Deep tunnelling of CF₃ in 1-bromo-1,2,2,2-tetrafluoroethane

The CF₃ group of 1-bromo-1,2,2,2-tetrafluoroethane (SMILES FC(Br)C(F)(F)F) turns about its C–C bond. In cm⁻¹, on 2π-periodic functions,

H = −0.316 d²/dφ² + V, V = 1768(1 − cos 3φ)/2 + 17(1 − cos 6φ)/2.

V was fitted to MP2/def2-TZVP energies along a relaxed scan, and F = 0.316 comes from the reduced moment of inertia; the rounded numbers define H.

The ground state, of energy E₀, has period 2π/3. The lowest level whose state gains a phase exp(2πi/3) over that angle lies higher by δ. Bound δ without subtracting two energies. All claims are about this model, not about experiment.

Bounds on E₀, δ and the integrals M and R are rounded outwards (lower ones down, upper ones up), but the tabulated q± and ψ± to the nearest. Ratios, percentages and bounds on δ come from the printed numbers.

Put θ = 3φ, let ψ be the ground state, and write M = ∫ψ² dθ and R = ∫ψ⁻² dθ over one period. Write the other state as fψ, with f(θ + 2π) = exp(2πi/3)f(θ). Then δ = min 2.844∫ψ²|f′|²/∫ψ²|f|². Over any period f changes by √3|f|, so by Cauchy–Schwarz 3|f|² ≤ R∫ψ²|f′|², and δ ≥ 8.532/(MR). Since 4·17 < 1768, V rises all the way from θ = 0 to π, and ψ falls. Now try f = 1 + (exp(2πi/3) − 1)t, with t(θ) = R⁻¹∫₀^θ ψ⁻². It has |f|² = 1 − 3t(1 − t), and ψ²t ≤ θ/R up to π, so ∫ψ²|f|² ≥ M − 3π²/R and δ ≤ 8.532/(MR − 3π²).

A rough E₀ is enough. With c = cos θ, exp(12.57c) has local energy 451.6341 − 848.2509c + 432.3659c² ≥ 35.59, which is Barta's lower bound. The state cos^50(θ/2) has ⟨c⟩ = 50/51 and energy 2.844·50²/396 + 1768/102 + 17·101/(51·52) ≈ 17.955 + 17.333 + 0.647. So 35.59 ≤ E₀ ≤ 35.94.

Start at the barrier top with ψ = 1, ψ′ = 0, and follow ψ″ = qψ, q = (V − E₀)/2.844, into the well. By Sturm's comparison a larger q makes ψ larger. On 6 steps of 30°, use q₊ = (max V − 35.59)/2.844 or q₋ = (min V − 35.94)/2.844, with values of ψ± at each step's end:

θ | V | q₋ | q₊ | ψ₋ | ψ₊
180° to 150° | 1768.0 to 1653.8 | 568.9 | 609.1 | 133000 | 205000
150° to 120° | 1653.8 to 1338.8 | 458.1 | 569.0 | 1.03×10¹⁰ | 5.53×10¹⁰
120° to 90° | 1338.8 to 901.0 | 304.2 | 458.2 | 1.06×10¹⁴ | 4.31×10¹⁵
90° to 60° | 901.0 to 454.8 | 147.3 | 304.3 | 7.44×10¹⁶ | 4.45×10¹⁹
60° to 30° | 454.8 to 122.7 | 30.50 | 147.4 | 2.14×10¹⁸ | 3.12×10²²
30° to 0° | 122.7 to 0.0 | −12.64 | 30.62 | held | 9.03×10²³

The first entries are cosh(23.85π/6) and cosh(24.68π/6). ψ₋ is held constant from the step on which it would turn down, since the true ψ keeps rising. Integrating exactly, M ≤ 2∫ψ₊² ≤ 1.46×10⁴⁷ and R ≤ 2∫ψ₋⁻² ≤ 0.0839, which already proves δ ≥ 6.96×10⁻⁴⁶ cm⁻¹. The table refines the steps, and its starred rows use 35.9318 ≤ E₀ ≤ 35.9322, from 27 plane waves and a Schur complement.

steps | M | R | δ | upper/lower | time
6 | [5.62×10³⁶, 1.46×10⁴⁷] | [0.0810, 0.0839] | [6.96×10⁻⁴⁶, 1.88×10⁻³⁵] | 2.7×10¹⁰ | 1 ms
20 | [6.22×10⁴⁰, 8.09×10⁴³] | [0.08103, 0.08129] | [1.29×10⁻⁴², 1.70×10⁻³⁹] | 1300 | 2 ms
100 | [1.13×10⁴², 4.87×10⁴²] | [0.081038, 0.081062] | [2.16×10⁻⁴¹, 9.32×10⁻⁴¹] | 4.3 | 7 ms
500 | [2.01×10⁴², 2.76×10⁴²] | [0.081041, 0.081053] | [3.81×10⁻⁴¹, 5.24×10⁻⁴¹] | 1.38 | 40 ms
2500 | [2.25×10⁴², 2.46×10⁴²] | [0.0810423, 0.0810511] | [4.27×10⁻⁴¹, 4.68×10⁻⁴¹] | 1.096 | 200 ms
2500* | [2.25×10⁴², 2.40×10⁴²] | [0.08105032, 0.08105084] | [4.38×10⁻⁴¹, 4.68×10⁻⁴¹] | 1.068 | 200 ms
20000* | [2.315×10⁴², 2.333×10⁴²] | [0.081050537, 0.081050611] | [4.512×10⁻⁴¹, 4.548×10⁻⁴¹] | 1.0080 | 1.4 s

At 2500 steps the rough E₀ accounts for 28% of ln(upper/lower). In the end E₀ is known to 0.0004 cm⁻¹ and δ to 3.6×10⁻⁴³, or 0.80% of itself; subtraction would need both levels to 45 digits (uncertified, it gives 4.5292×10⁻⁴¹). Half a tunnelling period of the CF₃ group in 1-bromo-1,2,2,2-tetrafluoroethane is about 3.7×10²⁹ s. Mathieu's deep-well formula 17.064·√(2/π)·s^(3/4)·exp(−4√s), with s = 1768/2.844 ≈ 621.660 and the term 17(1 − cos 6φ)/2 ignored, gives 8.24×10⁻⁴¹, or 1.83 times the lower bound.

Gaps and ratios use the printed bounds unless stated. Intermediate decimals and uncertified values are each rounded from full precision. The final bounds are the row with 20000 steps, and the worked staircase is the first row.